Ising model on the square bilayer, with J₁, J₁′, J₂′ and J₄

The infinite square bilayer consists of the integer points (x, y, z) with z = 0 or 1, with metric R² = x² + y² + z². Each site has a spin σ = ±1, and H = Σ J σᵢσⱼ, counting each pair once, with couplings labelled by symmetry class.

class | R² | example | pairs per site
1 | 1 | (0,0,0) to (1,0,0), Δz = 0 | 2
1′ | 1 | (0,0,0) to (0,0,1), Δz = ±1 | 1/2
2′ | 2 | (0,0,0) to (1,1,0), Δz = 0 | 2
4 | 4 | (0,0,0) to (2,0,0) | 2

Bound the ground-state energy per site, E₀, for (J₁, J₁′, J₂′, J₄) = (−3, 1, 1, 1), (3, −3, 2, 1), (−12, −2, 6, 3), (5, 3, 3, 1) and (3, −1, −1, 1).

With spatial averages C = ⟨σᵢσⱼ⟩, the energy per site is E = 2J₁C₁ + (1/2)J₁′C₁′ + 2J₂′C₂′ + 2J₄C₄. An inequality that holds in every state of a small cluster can be averaged over all the cluster's symmetry images. That makes it a linear constraint on these moments in any configuration, periodic or not. Below, a, b, c, … are the values on a cluster's sites, in order, and brackets give the classes of their pairs. Each step adds a constraint that the last optimum violates, and minimizes E again. The steps were picked from a wider search, with the final certificate known.

For (−3, 1, 1, 1), E = −6C₁ + (1/2)C₁′ + 2C₂′ + 2C₄. Term by term, E ≥ −21/2 at the moments (C₁, C₁′, C₂′, C₄) = (1, −1, −1, −1).
On the straight row a (0,0,0), b (1,0,0), c (2,0,0) [ab, bc in class 1; ac in 4], ⟨(a−b+c)²⟩ = 3 − 4C₁ + 2C₄ ≥ 1, as the sum is odd, so L₁ = 1 − 2C₁ + C₄ ≥ 0. It was −2 at the last optimum; now linear programming gives E ≥ −13/2 at (1, −1, −1, 1).
On the right triangle a (0,0,0), b (1,0,0), c (0,1,0) [ab, ac in 1; bc in 2′], (b+c−a)² ≥ 1 gives L₂ = 1 − 2C₁ + C₂′ ≥ 0. It was −2; now E ≥ −9/2 at (0, −1, −1, −1).
On (0,0,0), (2,0,0), (1,1,0) [ac, bc in 2′; ab in 4], (a+b+c)² ≥ 1 gives L₃ = 1 + 2C₂′ + C₄ ≥ 0. It was −2; now E ≥ −23/6 at (1/3, −1, −1/3, −1/3).
On the centred square a (0,−1,0), b (−1,0,0), c (0,0,0), d (1,0,0), e (0,1,0) [ac, bc, cd, ce in 1; ab, ad, be, de in 2′; ae, bd in 4], ⟨(a+b−c+d+e)²⟩ = 5 − 8C₁ + 8C₂′ + 4C₄ ≥ 1, so L₄ = 1 − 2C₁ + 2C₂′ + C₄ ≥ 0. It was −2/3; now E ≥ −7/2 at (1/2, −1, 0, 0).
The certificate is E + 7/2 = (3/2)L₁ + L₂ + (1/2)L₄ + (1/2)(1 + C₁′), in which no term is negative. From above, a search of periodic cells suggests σ = −1 only where y + 2z ≡ 0, 1 mod 4 (8-site cell). Per cell 4 of 16, 4 of 4, 8 of 16 and 8 of 16 pairs are antiparallel, which matches the optimum, so E₀ = −7/2.
Relative to the ordering energy (a uniformly random configuration’s energy minus this one’s), 7/2, the gap went 200%, 86%, 29%, 9.5%, 0, and dropping one constraint reopens it to 86% (L₁), 29% (L₂) or 9.5% (L₄). For general couplings the multipliers are (2J₄ − J₁ − 2J₂′)/2 on L₁, −J₁ − 2J₄ on L₂, (J₁ + 2J₂′ + 2J₄)/2 on L₄ and J₁′/2 on (1 + C₁′). Varying J₁′ alone, the proof holds for J₁′ ≥ 0. Below 0 the structure is beaten by σ = −1 only where y ≡ 0, 1 mod 4 (8-site cell), with moments (1/2, 1, 0, 0).

For (3, −3, 2, 1), E = 6C₁ − (3/2)C₁′ + 4C₂′ + 2C₄. With L₁ to L₄, E ≥ −19/2 at (−1, 1, −1, 1).
On the sites of L₂, (a+b+c)² ≥ 1 gives L₅ = 1 + 2C₁ + C₂′ ≥ 0. It was −2; now E ≥ −13/2 at (−1/2, 1, 0, −1).
On the sites of L₁, (a+b+c)² ≥ 1 gives L₆ = 1 + 2C₁ + C₄ ≥ 0. It was −1; now E ≥ −11/2 at (−1/3, 1, −1/3, −1/3).
On the sites of L₄, ⟨(a+b+c+d+e)²⟩ = 5 + 8C₁ + 8C₂′ + 4C₄ ≥ 1, so L₇ = 1 + 2C₁ + 2C₂′ + C₄ ≥ 0. It was −2/3; now E ≥ −9/2 at (−1/2, 1, 0, 0).
The certificate is E + 9/2 = L₅ + (1/2)L₆ + (3/2)L₇ + (3/2)(1 − C₁′). Take σ = −1 only where 2x + y ≡ 0, 1 mod 4 (8-site cell). Per cell 12 of 16, 0 of 4, 8 of 16 and 8 of 16 pairs are antiparallel, which matches the optimum, so E₀ = −9/2.
Relative to the ordering energy, 9/2, the gap went 111%, 44%, 22%, 0, and dropping one constraint reopens it to 22% (L₅), 22% (L₆) or 22% (L₇). As C₁ = −1/2 + (1/2)L₅ + (1/4)L₆ − (1/4)L₇, any configuration within ε of E₀ has −1/2 − (1/6)ε ≤ C₁ ≤ −1/2 + (1/2)ε.

For (−12, −2, 6, 3), E = −24C₁ − C₁′ + 12C₂′ + 6C₄. With L₁ to L₇, E ≥ −13 at (1/2, 1, 0, 0).
The certificate is E + 13 = 3L₁ + 6L₂ + 3L₄ + (1 − C₁′). Take σ = −1 only where y ≡ 0, 1 mod 4 (8-site cell). Per cell 4 of 16, 0 of 4, 8 of 16 and 8 of 16 pairs are antiparallel, which matches the optimum, so E₀ = −13.
Relative to the ordering energy, 13, dropping one constraint reopens the gap to 46% (L₁), 46% (L₂) or 15% (L₄). The simpler choice of σ = +1 everywhere has moments (1, 1, 1, 1), so the certificate's nonzero term is L₄ = 2, and it lies 3·2 = 6 above the lower bound.

For (5, 3, 3, 1), E = 10C₁ + (3/2)C₁′ + 6C₂′ + 2C₄. With L₁ to L₇, E ≥ −13/2 at (−1/2, −1, 0, 0).
The certificate is E + 13/2 = 3L₅ + (1/2)L₆ + (3/2)L₇ + (3/2)(1 + C₁′). Take σ = −1 only where 2x + y + 2z ≡ 0, 1 mod 4 (8-site cell). Per cell 12 of 16, 4 of 4, 8 of 16 and 8 of 16 pairs are antiparallel, which matches the optimum, so E₀ = −13/2.
Relative to the ordering energy, 13/2, dropping one constraint reopens the gap to 46% (L₅), 15% (L₆) or 15% (L₇). For general couplings the multipliers are J₁ − 2J₄ on L₅, (J₁ − 2J₂′ + 2J₄)/2 on L₆, (2J₂′ + 2J₄ − J₁)/2 on L₇ and J₁′/2 on (1 + C₁′). Varying J₁′ alone, the proof holds for J₁′ ≥ 0. Below 0 the structure is beaten by σ = −1 only where 2x + y ≡ 0, 1 mod 4 (8-site cell), with moments (−1/2, 1, 0, 0).

For (3, −1, −1, 1), E = 6C₁ − (1/2)C₁′ − 2C₂′ + 2C₄. With L₁ to L₇, E ≥ −13/2 at (−1, 1, 1, 1).
The certificate is E + 13/2 = 2L₆ + 2(1 + C₁) + (1/2)(1 − C₁′) + 2(1 − C₂′). Take σ = −1 only where x + y ≡ 0 mod 2 (4-site cell). Per cell 8 of 8, 0 of 2, 0 of 8 and 0 of 8 pairs are antiparallel, which matches the optimum, so E₀ = −13/2.
Relative to the ordering energy, 13/2, dropping one constraint reopens the gap to 62% (L₆). As C₄ = 1 + L₆ − 2(1 + C₁), and C₄ ≤ 1 always, any configuration within ε of E₀ has 1 − ε ≤ C₄ ≤ 1.

The searches whose results were kept took 0.6 s.